Density-matrix bounds for ClBO as O–B–Cl bends, (8e, 8o)

The model geometry is linear, with these bond lengths in Å: B–O 1.20; B–Cl 1.69. From there the angle O–B–Cl is set to θ = 90°, 105°, 120°, 135°, 150°, 165° and 180°. At each point H is the Coulomb Hamiltonian of 8 electrons in the 8 natural orbitals of a ¹A′ CASSCF/cc-pVDZ solution, with 11 inner orbitals (9 a′, 2 a″) kept full. This finite model is defined by its integrals in double precision, and its lower bounds say nothing about the continuum.

Orbitals at 165° (Cs labels; main atomic weights):
1 (a′): σ(B–Cl); Cl 3p 67%, B 2s 18%
2 (a′): σ(B–O); O 2p 70%, B 2p 15%
3 (a″): π(B–O); O 2p 76%, B 2p 22%
4 (a′): in-plane π(B–O); O 2p 75%, B 2p 22%
5 (a′): in-plane π*(B–O); B 2p 58%, O 2p 21%, non-valence 14%
6 (a″): π*(B–O); B 2p 61%, O 2p 21%, non-valence 15%
7 (a′): σ*(B–O, B–Cl); B 2s 50%, O 2p 10%, non-valence 17%
8 (a′): σ*(B–O, B–Cl); B 2p 37%, Cl 3p 20%, non-valence 24%

E(θ) is H's lowest singlet eigenvalue, in millihartree (mEh) from −559.132 hartree. The correlation energy will mean its depth below the restricted Hartree–Fock solution of H that is reached from Φ, the closed-shell determinant of these orbitals with most weight in that state. How do the lower bounds hold up along this path, and do MP2 or coupled cluster fall below them?

Energy bounds are rounded outwards (lower ones down, upper ones up), and MP2, CCSD and CCSD(T) energies towards E. The bounds' gaps, and the percentages that follow, come from the printed numbers.

⟨H⟩ is linear in the one- and two-electron density matrices (the moments), so its minimum under conditions that every state obeys is a lower bound, here certified in interval arithmetic. The minimizing moments are called the optimum. With annihilators a, occupations n = a†a and their total N, ⟨B†B⟩ ≥ 0 for any linear combination B of monomials aa (D), a†a† (Q) or a†a (G). For aaa (T1) or a†aa (T2), the three-electron terms cancel in ⟨B†B + BB†⟩ ≥ 0. The moments are spin-invariant, and obey the sum rules ⟨X(N − 8)⟩ = ⟨XS_z⟩ = 0 for X = 1 or a†a.

Full CI gives the trial state Ψ (¹A′), which is numerically exact, so the gaps below are the lower bounds' own slack.
θ | natural occupations | weight of Φ | correlation energy | E ≤
90° | 1.99 1.97 1.96 1.85 0.16 0.04 0.02 0.01 | 0.89 | 155 | 33.326
105° | 1.99 1.98 1.96 1.91 0.09 0.04 0.02 0.02 | 0.92 | 145 | −27.585
120° | 1.98 1.98 1.96 1.94 0.07 0.04 0.02 0.02 | 0.93 | 137 | −70.508
135° | 1.98 1.98 1.96 1.95 0.05 0.04 0.02 0.01 | 0.94 | 133 | −99.661
150° | 1.98 1.98 1.96 1.96 0.05 0.04 0.02 0.01 | 0.94 | 130 | −118.495
165° | 1.99 1.98 1.96 1.96 0.04 0.04 0.02 0.01 | 0.94 | 129 | −129.092
180° | 1.99 1.98 1.96 1.96 0.04 0.04 0.02 0.01 | 0.94 | 128 | −132.517

Lower bounds, with each gap as a share of the correlation energy:
θ | DQ | DQG | DQG+T1 | DQG+T1+T2
90° | −672 (455%) | 18.81 (9.4%) | 27.09 (4.0%) | 32.587 (0.48%)
105° | −712 (472%) | −39.36 (8.1%) | −32.76 (3.6%) | −28.310 (0.50%)
120° | −732 (483%) | −80.05 (7.0%) | −74.82 (3.1%) | −71.166 (0.48%)
135° | −749 (488%) | −107.85 (6.2%) | −103.49 (2.9%) | −100.263 (0.45%)
150° | −761 (494%) | −125.88 (5.7%) | −122.05 (2.7%) | −119.060 (0.43%)
165° | −769 (496%) | −136.03 (5.4%) | −132.51 (2.6%) | −129.636 (0.42%)
180° | −772 (500%) | −139.32 (5.3%) | −135.89 (2.6%) | −133.055 (0.42%)
mean seconds | 0.1 | 0.2 | 0.5 | 4.2

Next is the DQG optimum, uncertified. An eigenvalue is the least value of a condition's mean square over B with coefficients of norm 1 (– if above −10⁻⁵).
θ | DQG gap | largest difference from Ψ's occupations | T1 eigenvalue | T2 eigenvalue | gap closed by T1
90° | 14.516 | 0.029 | −0.0080 | −0.011 | 57%
105° | 11.775 | 0.021 | −0.0061 | −0.0087 | 56%
120° | 9.542 | 0.014 | −0.0055 | −0.0071 | 55%
135° | 8.189 | 0.0098 | −0.0049 | −0.0061 | 53%
150° | 7.385 | 0.0070 | −0.0045 | −0.0055 | 52%
165° | 6.938 | 0.0050 | −0.0043 | −0.0053 | 51%
180° | 6.803 | 0.0042 | −0.0042 | −0.0053 | 50%

At 90°, where the DQG gap is largest in mEh, Ψ has the leading weights |22220000⟩ 0.887, |22202000⟩ 0.060, |22111100⟩ 0.012 (digits are occupations of that point's natural orbitals, in order). The DQG optimum violates T1, for example on orbitals 3 [π(B–O)] and 6 [π*(B–O)]. For B = a₆↑a₃↓a₃↑ (braces are anticommutators), {B†, B} = n₃↑n₃↓n₆↑ + (1−n₃↑)(1−n₃↓)(1−n₆↑) = 1 − n₃↑ − n₃↓ − n₆↑ + n₃↑n₃↓ + n₃↑n₆↑ + n₃↓n₆↑ has the mean 0.0009 in Ψ, but −0.0019 in that optimum. Alone, this inequality gives E ≥ 18.92, closing 0.8% of the gap.

That optimum also violates T2, for example on orbitals 3 [π(B–O)], 4 [mixed], 5 [in-plane π*(B–O)] and 6 [π*(B–O)]. Take B₁ = a†₅↓a₆↑a₄↑ and B₂ = a†₆↓a₆↑a₃↑.
rounded mean of | Ψ | DQG
{B₁†, B₁} = n₄↑(1−n₅↓)n₆↑ + (1−n₄↑)n₅↓(1−n₆↑) = n₅↓ − n₄↑n₅↓ + n₄↑n₆↑ − n₅↓n₆↑ | 0.0739 | 0.0831
{B₂†, B₂} = n₃↑n₆↑(1−n₆↓) + (1−n₃↑)(1−n₆↑)n₆↓ | 0.0027 | 0.0013
{B₁†, B₂} = −[n₆↑ + (1−n₆↑)]a†₄↑a†₆↓a₅↓a₃↑ = −a†₄↑a†₆↓a₅↓a₃↑ | −0.0110 | −0.0147
In the last column the cross term's size exceeds the Cauchy–Schwarz limit √(0.0831×0.0013) = 0.0104. For B = B₁ + 4B₂, ⟨B†B + BB†⟩ = 0.0831 + 16×0.0013 − 8×0.0147 = −0.0137, against 0.0291 in Ψ. Alone, this 2×2 block gives E ≥ 18.87, closing 0.4% of the gap.

At 165°, Ψ has the leading weights |22220000⟩ 0.943, |22111100⟩ 0.013, |22202000⟩ 0.0091. The DQG optimum violates T2, for example on orbitals 1 [σ(B–Cl)], 3 [π(B–O)] and 7, 8 [σ*(B–O, B–Cl)]. Take B₁ = a†₃↓a₇↑a₁↑ and B₂ = a†₃↓a₈↑a₁↑.
rounded mean of | Ψ | DQG
{B₁†, B₁} = n₁↑(1−n₃↓)n₇↑ + (1−n₁↑)n₃↓(1−n₇↑) = n₃↓ − n₁↑n₃↓ + n₁↑n₇↑ − n₃↓n₇↑ | 0.0078 | 0.0064
{B₂†, B₂} = n₁↑(1−n₃↓)n₈↑ + (1−n₁↑)n₃↓(1−n₈↑) | 0.0026 | 0.0002
{B₁†, B₂} = [n₁↑(1−n₃↓) − (1−n₁↑)n₃↓]a†₇↑a₈↑ = (n₁↑ − n₃↓)a†₇↑a₈↑ | 0.0036 | 0.0031
In the last column the cross term's size exceeds the Cauchy–Schwarz limit √(0.0064×0.0002) = 0.0011. For B = B₁ − 2B₂, ⟨B†B + BB†⟩ = 0.0064 + 4×0.0002 − 4×0.0031 = −0.0052, against 0.0038 in Ψ. Alone, this 2×2 block gives E ≥ −135.99, closing 0.6% of the gap.

That optimum also violates T1, for example on orbitals 1 [σ(B–Cl)], 5 [in-plane π*(B–O)] and 7, 8 [σ*(B–O, B–Cl)]. Take B₁ = a₇↑a₅↑a₁↓ and B₂ = a₈↑a₅↑a₁↓.
rounded mean of | Ψ | DQG
{B₁†, B₁} = n₁↓n₅↑n₇↑ + (1−n₁↓)(1−n₅↑)(1−n₇↑) = 1 − n₁↓ − n₅↑ − n₇↑ + n₁↓n₅↑ + n₁↓n₇↑ + n₅↑n₇↑ | 0.0061 | 0.0045
{B₂†, B₂} = n₁↓n₅↑n₈↑ + (1−n₁↓)(1−n₅↑)(1−n₈↑) | 0.0022 | 0.0001
{B₁†, B₂} = [n₁↓n₅↑ − (1−n₁↓)(1−n₅↑)]a†₇↑a₈↑ = −(1 − n₁↓ − n₅↑)a†₇↑a₈↑ | 0.0032 | 0.0026
In the last column the cross term's size exceeds the Cauchy–Schwarz limit √(0.0045×0.0001) = 0.0007. For B = B₁ − 2B₂, ⟨B†B + BB†⟩ = 0.0045 + 4×0.0001 − 4×0.0026 = −0.0055, against 0.0021 in Ψ. Alone, this 2×2 block gives E ≥ −136.00, closing 0.4% of the gap.

At 180°, Ψ has the leading weights |22220000⟩ 0.944, |22111100⟩ 0.013, |22022000⟩ 0.0086. The DQG optimum violates T1, for example on orbitals 1 [σ(B–Cl)], 2 [σ(B–O)], 7 [σ*(B–O, B–Cl)] and 8 [σ*(B–Cl)]. Take B₁ = a₈↑a₇↑a₂↑ and B₂ = a₈↑a₇↑a₁↑.
rounded mean of | Ψ | DQG
{B₁†, B₁} = n₂↑n₇↑n₈↑ + (1−n₂↑)(1−n₇↑)(1−n₈↑) = 1 − n₂↑ − n₇↑ − n₈↑ + n₂↑n₇↑ + n₂↑n₈↑ + n₇↑n₈↑ | 0.0010 | 0.0001
{B₂†, B₂} = n₁↑n₇↑n₈↑ + (1−n₁↑)(1−n₇↑)(1−n₈↑) | 0.0003 | 0.0000
{B₁†, B₂} = [n₇↑n₈↑ − (1−n₇↑)(1−n₈↑)]a†₂↑a₁↑ = −(1 − n₇↑ − n₈↑)a†₂↑a₁↑ | 0.0005 | 0.0014
In the last column B₂ has a mean square of about zero, which by Cauchy–Schwarz leaves no room for such a cross term. For B = B₁ − B₂, ⟨B†B + BB†⟩ = 0.0001 + 0.0000 − 2×0.0014 = −0.0027, against 0.0003 in Ψ. Alone, this 2×2 block, the better of two tried, gives E ≥ −139.12, closing 2.9% of the gap.

MP2, CCSD (iterated from the CISD amplitudes) and CCSD(T) are floating-point values for the same H, on the restricted Hartree–Fock solution that Φ relaxes to.
θ | HOMO–LUMO gap (hartree) | MP2 | CCSD | CCSD(T)
90° | 0.50 | 44.0 | 36.8 | 34.88
105° | 0.60 | −20.9 | −24.8 | −26.33
120° | 0.69 | −65.1 | −68.4 | −69.43
135° | 0.76 | −94.7 | −97.86 | −98.68
150° | 0.82 | −113.8 | −116.90 | −117.57
165° | 0.88 | −124.6 | −127.61 | −128.20
180° | 0.92 | −128.1 | −131.07 | −131.63
All the values shown lie above the upper bounds, and so above E.

One point's lower bound and another's upper bound enclose E(90°) − E(180°), which the trial energies put at 165.843.
conditions | at least | at most | width over that
DQG | 18.81 − (−132.517) = 151.327 | 33.326 − (−139.32) = 172.646 | 13%
DQG+T1 | 27.09 − (−132.517) = 159.607 | 33.326 − (−135.89) = 169.216 | 5.8%
DQG+T1+T2 | 32.587 − (−132.517) = 165.104 | 33.326 − (−133.055) = 166.381 | 0.77%
DQG+T1 proves that 180° is the lowest of these points in this orbital space, whereas DQG cannot rule out 165°.